Delsarte–Yudin and Cohn–Woo three-point bounds for 27 axes on ℝP⁸ with the exponential repulsion exp(−2r)

N = 27 undirected axes in ℝ⁹ act as classical particles. Two at an angle θ have the distance r = sin θ. The energy E sums exp(−2r) over all 351 pairs, and E₀ is its minimum.

Bounds are rounded outwards (lower ones down, upper ones up). The percentages that pairs and triples leave or close come from the printed bounds.

Write exp(−2r) as f(t), with t = cos²θ. The zonal polynomials of ℝP⁸ are P₁ = (9t − 1)/8, P₂ = (143t² − 66t + 3)/80, P₃ = (221t³ − 195t² + 39t − 1)/64, P₄ = (969t⁴ − 1292t³ + 510t² − 60t + 1)/128, … By the addition theorem, each structure factor S_k = 1 + (2/27) Σ_pairs P_k(t) is a sum of squares. For h = Σ c_k P_k,
E = 364.5 c₀ − 13.5 h(1) + Σ_pairs (f − h) + 13.5 Σ_(k≥1) c_k S_k,
so E₀ ≥ 364.5 c₀ − 13.5 h(1) if h ≤ f and c₁, c₂, … ≥ 0.

Where should h touch f? The uniform moments are ⟨t^j⟩ = 1/9, 1/33, … If S₁ to S_m vanished, a particle's 26 partners would have Σ t^j = 27⟨t^j⟩ − 1 = 2, −2/11, … up to j = m. Rule m, the Gauss or Radau quadrature for these sums, puts w partners at each root t of a polynomial. As f's derivatives are nonnegative, its Hermite interpolant there is an h ≤ f. Each has c_k ≥ 0, and proves E₀ ≥ 13.5 Σ w f. The last column is the rule's own 1 + Σ w P_(m+1)(t), which no real configuration can make negative. All entries are calculated from the unrounded t and w.
m | polynomial | t (w) | f(t) | lower bound | S_(m+1)
1 | 13t − 1 | 1/13 (26) | 0.1464 | 51.3799 | 0.60
At m = 2, the rule has a root outside (0, 1). Rule 1 has S₃ = 1.4, S₄ = 0.77, S₅ = 1.1, S₆ = 0.97, S₇ = 0.99, and nothing negative up to k = 12, so by duality those degrees add nothing.

The tangent at t = 0.08 is, to 6 decimals,
h = 0.146852 + 0.153103(t − 0.08)
= 0.134603 + 0.153103t
= 0.151615 + 0.136092 P₁.
Here f − h = (t − 0.08)² f⁽²⁾(ξ)/2 ≥ 0, h(1) = 0.287707 and E₀ ≥ 51.379.

Rule 1 needs equiangular axes with Σ_z (x·z)(z·y) = 3 x·y. Among the 25 triangles on a pair, positive minus negative products of cosines would number 1/√t = 3.6056, so 14.3028 would be positive, which isn't an integer. About one particle, each of its partners would see others at azimuthal cosines 0.217 (×14.303), −0.384 (×10.697), so (from the unrounded values) their structure factors on S⁷ would start 0, 0, 0.77, 0.55, 1.42, 1.39.

For three distinct particles x, y, z let u = x·y, v = x·z, p = y·z − uv and q = (1 − u²)(1 − v²). The zonal polynomials of the azimuths about x become Q₀ = 1, Q₁ = p, Q₂ = (8p² − q)/7, Q₃ = (10p³ − 3pq)/7, Q₄ = (40p⁴ − 20p²q + q²)/21, Q₅ = (56p⁵ − 40p³q + 5pq²)/21, … Averaged over triples, for i, j of the parity of k, M_k[i, j] = 25⟨u^i v^j Q_k⟩ + ⟨u^(i+j) (1 − u²)^k⟩ is positive semidefinite, by the same addition theorem, and the Gram determinant requires q ≥ p². A semidefinite program adds this up to total degree D, and interval arithmetic verifies its bound (D = 20 lost precision and is left out).
D | moments | nearest shells t (w) with w > 0.06, uncertified | lower bound | seconds
8 | 14 | 0.08 (26) | no gain | 0.2
12 | 33 | 0.08 (26) | no gain | 0.5
16 | 63 | 0.08 (26) | no gain | 2.4

The best of 1000 numerical descents has, numerically, 7 kinds of site, with t from 0.001 to 0.144. Its verified energy gives 51.3799 ≤ E₀ ≤ 51.4168. Random positions average 54.349, so the correlation energy (the amount that the upper bound saves) is 2.932. Pairs alone leave 1.3% of the correlation energy. Triples close 0% of that at D = 8, 0% at D = 12 and 0% at D = 16, leaving 1.3%.